The 4fδ level of FBe¹²⁺ at R = 0.6 bohr

An electron in ℝ³ has H = −½Δ − 9/r_A − 4/r_B in atomic units, with A and B fixed 0.6 apart. In ξ = (r_A+r_B)/0.6 and η = (r_B−r_A)/0.6, 4fδ has axial angular momentum m = 2, no node in ξ and one node in η. We enclose the 4fδ eigenvalue E.

Bounds are rounded outwards (lower ones down, upper ones up). Gaps and percentages come from the printed numbers, unless stated otherwise.

At R = 0 the level is the 4f state of charge 13, at −169/32. 3dδ and 4fδ never cross, so at large R they end at −9/2 (n = 3 on A) and −81/32 (n = 4 on A), 4fδ with parabolic numbers n₁ = 0, n₂ = 1. The united-atom series −169/32 estimates −5.281, without proof.

With E = −(50/9)p², 2r_Ar_B(H−E) splits into
X = −∂(ξ²−1)∂ + 4/(ξ²−1) + p²(ξ²−1) − 7.8ξ on ξ > 1 and Y = −∂(1−η²)∂ + 4/(1−η²) + p²(1−η²) − 3η on |η| < 1.
Let α be X's lowest eigenvalue, and β Y's second. Both grow with p, and they cancel at the p of 4fδ. So any p and λ with α ≥ λ ≥ −β prove E ≥ −(50/9)p², and the reverse inequalities prove the reverse.

For a lower bound take p = 0.975 and λ = −12.6, and put ν = 7.8/2p = 4 and x = 1.95(ξ−1). Expand in Laguerre functions, f = x e^(−x/2) Σ cₖLₖ⁽²⁾(x), whose squared norms go as the binomials C(k+2,2). X is the diagonal 3.9(k+3/2) − ν(ν−1) − 7.8, plus D†D with D = x d/dx + x/2 − 3, minus 3.9/(x+3.9). D†D is a sum of squares that link neighbouring k. The last term is −1 plus more squares, since f²x/(x+3.9) is the minimum of (f−d)² + xd²/3.9 over a second series d with coefficients dₖ. Dropping the squares that reach k ≥ 3 can only lower X + 12.6. It leaves a diagonal tail ≥ 9.35 and this form, exact in the proof and rounded here:
−2.35c₀² + 4.65c₁² + 32.7c₂² + (2c₀ + 3c₁)² + 3(c₁ + 4c₂)² + (c₀ − d₀)² + 3(c₁ − d₁)² + 6(c₂ − d₂)² + 0.7692(d₀ − d₁)² + 3.077(d₁ − d₂)².
Gaussian elimination, here and below on the exact form, gives the pivots 1.77 (d₀), 2.08 (c₀), 6.42 (d₁), 1.91 (c₁), 7.23 (d₂), 11.1 (c₂). Each negative one counts an eigenvalue under λ, and with no negative pivot, α ≥ −12.6.

On series Σ (2l+1)uₗPₗ⁽²⁾(η) of associated Legendre functions, Y − 12.6 has the form Σ C(l+2,4)[(2l+1)(l²+l−15.6)uₗ² + 3(l+3)(uₗ−uₗ₊₁)² + 0.950625(l+3)(l+4)(uₗ−uₗ₊₂)²/(2l+3)]. Dropping the squares that reach l ≥ 7 leaves a tail ≥ 40.4 and this symmetric 5×5 band matrix:
l | diagonal | to l+1 | to l+2 | pivot
2 | −28.93 | −15 | −4.074 | −28.9
3 | 1.181 | −90 | −22.18 | 8.96
4 | 1076 | −315 | −72.59 | 214
5 | 6721 | −840 | – | 5342
6 | 24937 | – | – | 24717
With one negative pivot, β ≥ 12.6 and E ≥ −(50/9)(0.975)² ≥ −5.282.

For an upper bound keep every square, but set the coefficients with k ≥ 3 or l ≥ 7 to zero, which can only raise α and β. At p = 0.97, λ = −12.7 and ν = 390/97, X + 12.7 gives
−2.425c₀² + 4.366c₁² + 32.01c₂² + (2.021c₀ + 3c₁)² + 3(1.021c₁ + 4c₂)² + 6(0.02062c₂)² + (c₀ − d₀)² + 3(c₁ − d₁)² + 6(c₂ − d₂)² + 0.7732(d₀ − d₁)² + 3.093(d₁ − d₂)² + 7.732d₂²,
which is about −4.8 at (d₀, c₀, d₁, c₁, d₂, c₂) = (8, 16, −2, −6, 0, 1), so α < −12.7. Y − 12.7 gives Σ C(l+2,4)[(2l+1)(l²+l−15.7)uₗ² + 3(l+3)(uₗ−uₗ₊₁)² + 0.9409(l+3)(l+4)(uₗ−uₗ₊₂)²/(2l+3)]:
l | diagonal | to l+1 | to l+2 | pivot
2 | −29.47 | −15 | −4.032 | −29.5
3 | −2.546 | −90 | −21.95 | 5.09
4 | 1061 | −315 | −71.85 | −458
5 | 6865 | −840 | – | 7823
6 | 27130 | – | – | 27073
With 2 negative pivots, β < 12.7 and E < −5.227.

Keeping N Laguerre and L Legendre terms, and tuning p, gives these bounds on E. The spreads are the distances between the two bounds on α, and on β, at the true p.
N | L | α spread | β spread | lower | upper | gap/(−E) | time
0 | 0 | – | – | −7.95 | none | – | 7 ms
2 | 3 | 0.3 | 0.7 | −5.58 | −5.20 | 7.2% | 7 ms
3 | 5 | 8×10⁻⁷ | 0.0003 | −5.259828 | −5.259731 | 0.0018% | 7 ms
3 | 7 | 8×10⁻⁷ | 1×10⁻⁸ | −5.25973248 | −5.25973217 | 5.9×10⁻⁶% | 6 ms
The first row, with no squares, solves 6p + 3.9/p − 15.21/p² = −0.2. With long cuts but one whole group of squares omitted, the bound is −6.56 without 3(1−η) (25% too low), −5.93 without D†D (13% too low), −5.51 without p²(1−η²) (4.8% too low) and −5.46 without the differences of the dₖ (3.8% too low). The estimate −5.281 was 0.40% too low.

Uncertified, the eigenfunctions of X and Y for 4fδ have ⟨ξ⟩ = 3.779, ⟨ξ²⟩ = 16.00, ⟨η⟩ = −0.002 and ⟨η²⟩ = 0.327. So ⟨1/r_A⟩ = (10/3)(3.779 − 0.002)/(16.00 − 0.327) = 0.803, ⟨1/r_B⟩ = (10/3)(3.779 + 0.002)/(16.00 − 0.327) = 0.804. Their unrounded values give ⟨−½Δ⟩ = 5.18 and, by the virial theorem, dE/dR = 0.13.

Stretching FBe¹²⁺ in 4fδ, cuts that reach a gap of 0.01% before rounding give:
R | p | N | L | E
0.3 | 0.49 | 3 | 4 | [−5.2801, −5.2796]
0.6 | 0.97 | 3 | 5 | [−5.2599, −5.2597]
1 | 1.6 | 3 | 6 | [−5.1640, −5.1638]
1.5 | 2.4 | 3 | 7 | [−4.9273, −4.9272]
2.5 | 3.7 | 3 | 8 | [−4.3189, −4.3186]
5 | 6.5 | 3 | 11 | [−3.4150, −3.4147]